Confining the equilibrium size of ¹A₁ in two electrons on five charges 3/4 (zigzag)

Two electrons move in the continuum around fixed point charges: X(1), X(2), X(3), X(4) and X(5) form a planar zigzag with bonds R and angles of 120°. In atomic units Ĥ = h₁ + h₂ + 1/r₁₂ + C/R, with h = −∇²/2 − (3/4)/r_X(1) − (3/4)/r_X(2) − (3/4)/r_X(3) − (3/4)/r_X(4) − (3/4)/r_X(5). Here C/R is the centres' exact repulsion, so C is 4·(9/16)/1 + 3·(9/16)/1.732 + 2·(9/16)/2.646 + (9/16)/3.464 ≈ 3.812. The point group is C2v, with X(1) at (0, −1.73, −0.20)R, X(2) at (0, −0.87, 0.30)R and X(3) at (0, 0, −0.20)R and the others placed by symmetry. E(R) is the lowest level in ¹A₁ (totally symmetric). Where is its minimum, with the shape held fixed?

Bounds are rounded outwards (lower ones down, upper ones up), C is rounded down in the bound for small R, and each chord's constant term comes from its rounded slope. Gaps and percentages come from the printed numbers, and the gaps are rounded up.

At each size, h is replaced by certified lower bounds on its levels, and 1/r₁₂ by the smaller (Q r₁₂ Q)⁻¹ on a set Q of orbital pairs. That is Bazley's lower bound on E, and it also gives a ρ below the next level. A normalized ψ of K correlated Gaussians gives the upper bound λ, with residual r = (Ĥ − λ)ψ. For a shift c that makes Ĥ + c positive, (Ĥ − E)(Ĥ − ρ)/(Ĥ + c) ≥ 0. This weighted form of Temple's inequality puts E within the gap μ(ρ + c)/(ρ − λ) of λ, for a certified μ ≥ ⟨r|(Ĥ + c)⁻¹|r⟩, rounded up far enough to cover the rounding of λ. An uncertified scan with a small basis locates the well and guides the choice of sizes. At R = 2.5, where ρ = −0.434 and c = 2.126:

K | λ | weighted gap
8 | −0.655 | 0.0241·1.692/0.221 ≤ 0.185
16 | −0.6655 | 0.00720·1.692/0.2315 ≤ 0.0527
32 | −0.6679 | 0.00184·1.692/0.2339 ≤ 0.0134
64 | −0.66859 | 0.000304·1.692/0.23459 ≤ 0.00220
128 | −0.668694 | 3.97×10⁻⁵·1.692/0.234694 ≤ 0.000287
256 | −0.6687078 | 5.42×10⁻⁶·1.692/0.2347078 ≤ 0.0000391

The well's lowest upper bound is U = −0.6687078, at R = 2.5. Other sizes, each with its own c, can do with fewer Gaussians where they lie well above that:

R | Bazley | ρ | K | λ | weighted gap | best lower bound L | seconds
0.6 | 0.8394 | 2.320 | 8 | 0.8888 | 0.0209·5.567/1.4312 ≤ 0.0813 | 0.8394 | 7.5
1.4 | −0.5524 | 0.052 | 32 | −0.53656 | 0.00130·2.63/0.58856 ≤ 0.00581 | −0.54237 | 9.8
2.15 | −0.6690 | −0.365 | 128 | −0.662255 | 3.67×10⁻⁵·1.793/0.297255 ≤ 0.000222 | −0.662477 | 29
2.39 | −0.6750 | −0.417 | 256 | −0.6681395 | 5.02×10⁻⁶·1.719/0.2511395 ≤ 0.0000344 | −0.6681739 | 64
2.465 | −0.6740 | −0.428 | 256 | −0.6686404 | 5.40×10⁻⁶·1.696/0.2406404 ≤ 0.0000381 | −0.6686785 | 72
2.5 | −0.6743 | −0.434 | 256 | −0.6687078 | 5.42×10⁻⁶·1.692/0.2347078 ≤ 0.0000391 | −0.6687469 | 78
2.55 | −0.6736 | −0.441 | 256 | −0.6686406 | 5.54×10⁻⁶·1.675/0.2276406 ≤ 0.0000408 | −0.6686814 | 69
2.63 | −0.6732 | −0.451 | 256 | −0.6681786 | 5.68×10⁻⁶·1.67/0.2171786 ≤ 0.0000437 | −0.6682223 | 68
2.9 | −0.6677 | −0.476 | 128 | −0.664185 | 4.67×10⁻⁵·1.66/0.188185 ≤ 0.000412 | −0.664597 | 22
3.8 | −0.6450 | −0.520 | 128 | −0.639719 | 4.76×10⁻⁵·1.687/0.119719 ≤ 0.000671 | −0.640390 | 24
6.5 | −0.5844 | −0.534 | 8 | −0.5769 | 0.00733·1.93/0.0429 ≤ 0.3298 | −0.5844 | 19
13 | −0.5666 | −0.547 | 8 | −0.56600 | 0.000363·2.46/0.01900 ≤ 0.04700 | −0.5666 | 19
27 | −0.5643 | −0.555 | 8 | −0.56398 | 0.000346·2.604/0.00898 ≤ 0.10034 | −0.5643 | 14
55 | −0.5635 | −0.559 | 8 | −0.56314 | 0.000345·2.672/0.00414 ≤ 0.22267 | −0.5635 | 14

Scaling lengths by R turns R²Ĥ into a kinetic energy plus R times a fixed potential, so R²E is concave and lies above its chords. Between sizes a and b, R²(E − U) is therefore at least its own chord less |U|(R − a)(b − R). Give each size with L > U the reach w = R√((L − U)/|U|), rounded down. By Cauchy–Schwarz, E stays above U between two sizes whose reaches add up to more than the step between them:

R | L − U | w | w + next w, against the step
0.6 | 1.5081078 | 0.901 | 1.509 > 0.8
1.4 | 0.1263378 | 0.608 | 0.815 > 0.75
2.15 | 0.0062308 | 0.207 | 0.2745 > 0.24
2.39 | 0.0005339 | 0.0675 | 0.0838 > 0.075
2.465 | 0.0000293 | 0.0163 | —
2.5 | −0.0000391 | no reach | —
2.55 | 0.0000264 | 0.016 | 0.0868 > 0.08
2.63 | 0.0004855 | 0.0708 | 0.2978 > 0.27
2.9 | 0.0041108 | 0.227 | 1.008 > 0.9
3.8 | 0.0283178 | 0.781 | 3.081 > 2.7
6.5 | 0.0843078 | 2.3 | 7.37 > 6.5
13 | 0.1021078 | 5.07 | 15.67 > 14
27 | 0.1044078 | 10.6 | 32.4 > 28
55 | 0.1052078 | 21.8 | —

For small R, uniting the centres and dropping the electrons' repulsion (1s², charge 15/4) gives E ≥ −14.0625 + 3.8118/R, which is at least 4.99 up to R = 0.2. Its reach there is 0.581, and 1.482 > 0.4 joins it to R = 0.6. For large R, the lowest level of h is above −0.3244 at R = 55 and never falls on stretching (Lieb and Simon), so from there on E ≥ −0.6488 > U. Over all R, then, E is lowest between R = 2.465 and 2.55 (±1.7%). The chords there, rounded down to R²E ≥ 4.1508396 − 3.3322031R and 4.2419658 − 3.3686536R, keep E above −0.668755 and −0.668784, so that minimum is in [−0.668784, −0.6687078]. The minimum is between 0.1062078 and 0.106284 below separated centres with one 1s electron on a charge 3/4 and one 1s electron on another charge 3/4 (−9/32 − 9/32 = −0.5625), a depth known to ±0.036%. Other ways of breaking up, or of changing shape, may lie lower. Bazley's bounds alone first exceed U at R = 1.4 and 2.9, going outwards.